Order of two Bloch levels at k = (1/2, 1/2) in a centred rectangular lattice with plane group c2mm

A particle in the infinite continuum has H = −∇² + V, with

V = −2 C₁
C₁ = cos x cos y

The coordinates are the phases bᵢ·r of the conventional cell's reciprocal basis, so ∇² = ∂x² + 2∂y², with energies in units of ħ²b₁²/2m. Reciprocal vectors G = (h, j) have integer entries with h + j even, and |G|² = h² + 2j².

At Bloch vector k = (1/2, 1/2), sector A is even under (x, y) → (−x, −y). Sector B is odd under (−x, −y). Bound their lowest levels, E_A and E_B, and Δ = E_B − E_A.

Bounds are rounded outwards (lower ones down, upper ones up). Percentages, and bounds on Δ for this V, come from the printed numbers.

Term by term, V ≥ v = −(2×1) = −2.

Sector A has symmetrized waves of kinetic energy 0.75, 2.75, 4.75, …, of which six are needed.

function | kinetic energy t | mean square
f₁ = cos(x/2 + y/2) | 0.75 | 1/2
f₂ = cos(3x/2 − y/2) | 2.75 | 1/2
f₃ = cos(x/2 − 3y/2) | 4.75 | 1/2
f₄ = cos(5x/2 + y/2) | 6.75 | 1/2
f₅ = cos(3x/2 + 3y/2) | 6.75 | 1/2
f₆ = cos(5x/2 − 3y/2) | 10.75 | 1/2

C₁f₁ = (1/4) f₁ + (1/4) f₂ + (1/4) f₃ + (1/4) f₅
Vf₁ = −0.5 f₁ − 0.5 f₂ − 0.5 f₃ − 0.5 f₅
C₁f₂ = (1/4) f₁ + (1/4) f₃ + (1/4) f₄ + (1/4) f₆
Vf₂ = −0.5 f₁ − 0.5 f₃ − 0.5 f₄ − 0.5 f₆

So f₁ has energy θ = 0.75 − 0.5 = 0.25, and squared couplings (after normalization) w₂ = 0.5² = 0.25, w₃ = 0.5² = 0.25 and w₅ = 0.5² = 0.25. Orthogonal to f₁ and f₂, H ≥ t + v ≥ 4.75 − 2 = 2.75. So E = −0.027 is a lower bound if the Schur complement of H − E on f₁ and f₂ is nonnegative. Each other function lowers that by at most the product of its couplings over t + v − E, which leaves 1/2 × [[a, b], [b, c]], with
a = 0.277 − 0.25/2.777 − 0.25/4.777 ≥ 0.1346
c = 2.777 − 0.25/2.777 − 0.25/4.777 − 0.25/8.777 ≥ 2.6061
|b| = |−0.5 − 0.25/2.777| ≤ 0.5901
As a > 0 and ac ≥ b², E_A ≥ −0.027. From above, f₁ + u f₂ has energy (0.25 − u + 2.75 u²)/(1 + u²), and u = 0.19 gives E_A ≤ 0.154.

Sector B starts at t = 0.75, 2.75, 4.75, …, of which six are needed.

function | t | mean square
g₁ = sin(x/2 + y/2) | 0.75 | 1/2
g₂ = sin(3x/2 − y/2) | 2.75 | 1/2
g₃ = sin(x/2 − 3y/2) | 4.75 | 1/2
g₄ = sin(5x/2 + y/2) | 6.75 | 1/2
g₅ = sin(3x/2 + 3y/2) | 6.75 | 1/2
g₆ = sin(5x/2 − 3y/2) | 10.75 | 1/2

C₁g₁ = −(1/4) g₁ + (1/4) g₂ − (1/4) g₃ + (1/4) g₅
Vg₁ = 0.5 g₁ − 0.5 g₂ + 0.5 g₃ − 0.5 g₅
C₁g₂ = (1/4) g₁ + (1/4) g₃ + (1/4) g₄ + (1/4) g₆
Vg₂ = −0.5 g₁ − 0.5 g₃ − 0.5 g₄ − 0.5 g₆

Here θ = 0.75 + 0.5 = 1.25, and w₂ = 0.5² = 0.25, w₃ = 0.5² = 0.25 and w₅ = 0.5² = 0.25. Keeping g₁ and g₂, with E = 0.96 below 4.75 − 2:
a = 0.29 − 0.25/1.79 − 0.25/3.79 ≥ 0.0843
c = 1.79 − 0.25/1.79 − 0.25/3.79 − 0.25/7.79 ≥ 1.5522
|b| = |−0.5 + 0.25/1.79| ≤ 0.3604
As a > 0 and ac ≥ b², E_B ≥ 0.96. From above, g₁ + u g₂ has energy (1.25 − u + 2.75 u²)/(1 + u²), and u = 0.3 gives E_B ≤ 1.099.

So far 0.806 ≤ Δ ≤ 1.126, which already puts A lower. Now let P project on a sector's n functions of least kinetic energy, listed above or not. Ritz's upper bound ignores the rest. Schur's lower bound keeps the couplings to them, but lowers V to −2 among them. Aronszajn's lowers W = V + 2 ≥ 0 to WP(PWP)⁻¹PW, and also bounds the second level, which Temple's inequality needs.

sector | n | Ritz (upper) | Schur | Aronszajn | Temple | (upper − best lower)/splitting | time
A | 1 | 0.25 | −0.17 | −0.09 | −0.66 | 35% | 3 ms
A | 3 | 0.080 | 0.025 | 0.028 | −0.025 | 5.3% | 3 ms
A | 8 | 0.03961 | 0.03915 | 0.03917 | 0.03729 | 0.045% | 2 ms
A | 18 | 0.03921135 | 0.03921131 | 0.03921131 | 0.03921088 | 4.1×10⁻⁶% | 4 ms
B | 1 | 1.25 | 0.39 | 0.48 | −4.12 | 79% | 3 ms
B | 3 | 1.067 | 0.997 | 1.000 | 0.889 | 6.8% | 2 ms
B | 8 | 1.01860 | 1.01831 | 1.01831 | 1.01622 | 0.030% | 3 ms
B | 18 | 1.01834323 | 1.01834316 | 1.01834316 | 1.01834203 | 7.1×10⁻⁶% | 4 ms

Hence 0.97913181 ≤ Δ ≤ 0.97913192, and A is lower. Among all the levels at this k (uncertified), E_A is band 1 and E_B is band 2.

First-order perturbation theory gives Δ = 1. Second order gives 0.25 − 0.25/2 − 0.25/4 − 0.25/6 ≈ 0.0208 for A, which is provably too low, by about 1.9% of |Δ|. For B it gives 1.25 − 0.25/2 − 0.25/4 − 0.25/6 ≈ 1.0208, which is provably too high, by about 0.25% of |Δ|.

With λV in place of V, second order predicts Δ ≈ λ.

λ | predicted | certified Δ
−1 | −1.00 | [−0.980, −0.979]
0.25 | 0.250 | [0.249, 0.250]
0.5 | 0.500 | [0.497, 0.498]
1 | 1.00 | [0.979, 0.980]
2 | 2.00 | [1.85, 1.86]
4 | 4.00 | [3.20, 3.21]